Barta and Temple with polynomials for a linear-plus-quadratic potential in a ball

(a) A particle in the unit ball, with ψ = 0 on the boundary, has H = −∇² + V with V = 4r + 4r² (ħ²/2m = 1). E₀ is its lowest energy with angular momentum ℓ = 2. Enclose E₀.
(b) As in (a), with V = 4r + 20r².

Bounds are rounded outwards (lower ones down, upper ones up), the second level without V is rounded down, and energy variances are rounded up. Gaps and percentages come from the rounded numbers as printed.

(a) Writing ψ = r²Yf(r), with Y a spherical harmonic, makes f a radial function in 7 dimensions, with ∇²f = f″ + 6f′/r and weight r⁶.

If f > 0 inside, Barta's inequality gives E₀ ≥ inf U, where U = Hf/f.

For f = (1 − r)(1 − 3r/4) = 1 − 7r/4 + 3r²/4, Hf = 21/(2r) − 21/2 + 4r − 3r² − 4r³ + 3r⁴, and
  r(4 − 3r)(U − 71/2) = 42 − 142r + 245r²/2 + 4r³ − 12r⁴ = (r − 2/3)²[(1 − r)(24 + 12r) + 45/2] + (196/3)(r − 4/7)² ≥ 0
so E₀ ≥ 71/2 = 35.5.

Without V the second level of this sector is j² > 82, with j the second zero of the Bessel function of order 5/2. As
  V = 4r + 4r² ≥ 0
H's second level is E₁ ≥ 82 = ρ. If E₁ ≥ ρ, then (H − E₀)(H − ρ) ≥ 0, so a state of mean energy η < ρ and variance σ² gives Temple's bounds η − σ²/(ρ − η) ≤ E₀ ≤ η.

For f = 1 − 7r/4 + 3r²/4, (H − 38)f = 21/(2r) − 97/2 + 141r/2 − 63r²/2 − 4r³ + 3r⁴. Averaging over the normalized measure, ⟨rⁿ⟩ = 7/(n + 7). Then
  ‖f‖² = ⟨1 − 7r/2 + 73r²/16 − 21r³/8 + 9r⁴/16⟩ = 1 − 49/16 + 511/144 − 147/80 + 63/176 = 13/1980
  (f, (H − 38)f) = ⟨21/(2r) − 535/8 + 653r/4 − 765r²/4 + 104r³ − 109r⁴/8 − 33r⁵/4 + 9r⁶/4⟩ = 49/4 − 535/8 + 4571/32 − 595/4 + 364/5 − 763/88 − 77/16 + 63/52 = −61/22880
  ‖(H − 38)f‖² = ⟨441/(4r²) − 2037/(2r) + 15331/4 − 7500r + 31767r²/4 − 7981r³/2 + 549r⁴/4 + 675r⁵ − 173r⁶ − 24r⁷ + 9r⁸⟩ = 3087/20 − 4753/4 + 15331/4 − 13125/2 + 74123/12 − 55867/20 + 3843/44 + 1575/4 − 1211/13 − 12 + 21/5 = 461/8580
so η = 38 + (−61/22880)/(13/1980) = 50827/1352 and σ² = (461/8580)/(13/1980) − (549/1352)² < 8.02. Thus E₀ ≥ 50827/1352 − 8.02/(82 − 50827/1352) > 37.413.

So 37.413 ≤ E₀ ≤ 37.594, a gap of 0.55% of the kinetic energy (33.2). Numerically (uncertified) E₀ ≈ 37.5308. On the same scale the lower bounds 35.500 and 37.413 miss it by 6.1% and 0.35%, and the upper by 0.19%.

(b) For f = (1 − r)(1 − 3r/4) = 1 − 7r/4 + 3r²/4, Hf = 21/(2r) − 21/2 + 4r + 13r² − 32r³ + 15r⁴, and
  r(4 − 3r)(U − 81/2) = 42 − 162r + 275r²/2 + 68r³ − 60r⁴ = (r − 1/2)²[(1 − r)(52 + 60r) + 84] + (49/2)(r − 4/7)² ≥ 0
so E₀ ≥ 81/2 = 40.5.

For f = (1 − r)(1 − 7r/6 + r²/3) = 1 − 13r/6 + 3r²/2 − r³/3, Hf = 13/r − 21 + 12r + 34r²/3 − 112r³/3 + 86r⁴/3 − 20r⁵/3, and
  r(2 − r)(3 − 2r)(U − 42) = 78 − 300r + 318r² + 8r³ − 132r⁴ + 40r⁵ = (r − 3/5)²[40r(r − 21/20)² + (5358/25 − 1513r/10)] + (132/25)(r − 2/5)² ≥ 0
so E₀ ≥ 42.

As
  V = 4r + 20r² ≥ 0
H's second level is E₁ ≥ 82 = ρ.

For f = 1 − 7r/4 + 3r²/4, (H − 44)f = 21/(2r) − 109/2 + 81r − 20r² − 32r³ + 15r⁴. Averaging over the normalized measure, ⟨rⁿ⟩ = 7/(n + 7). Then
  ‖f‖² = ⟨1 − 7r/2 + 73r²/16 − 21r³/8 + 9r⁴/16⟩ = 1 − 49/16 + 511/144 − 147/80 + 63/176 = 13/1980
  (f, (H − 44)f) = ⟨21/(2r) − 583/8 + 737r/4 − 1621r²/8 + 255r³/4 + 56r⁴ − 201r⁵/4 + 45r⁶/4⟩ = 49/4 − 583/8 + 5159/32 − 11347/72 + 357/8 + 392/11 − 469/16 + 315/52 = 127/41184
  ‖(H − 44)f‖² = ⟨441/(4r²) − 2289/(2r) + 18685/4 − 9249r + 8069r² + 563r³ − 6419r⁴ + 3710r⁵ + 424r⁶ − 960r⁷ + 225r⁸⟩ = 3087/20 − 5341/4 + 18685/4 − 64743/8 + 56483/9 + 3941/10 − 44933/11 + 12985/6 + 2968/13 − 480 + 105 = 6181/51480
so η = 44 + (127/41184)/(13/1980) = 60123/1352 and σ² = (6181/51480)/(13/1980) − (635/1352)² < 18.1. Thus E₀ ≥ 60123/1352 − 18.1/(82 − 60123/1352) > 43.98.

So 43.98 ≤ E₀ ≤ 44.47, a gap of 1.5% of the kinetic energy (33.6). Numerically (uncertified) E₀ ≈ 44.252. On the same scale the lower bounds 40.50, 42.00 and 43.98 miss it by 11%, 6.7% and 0.81%, and the upper by 0.65%.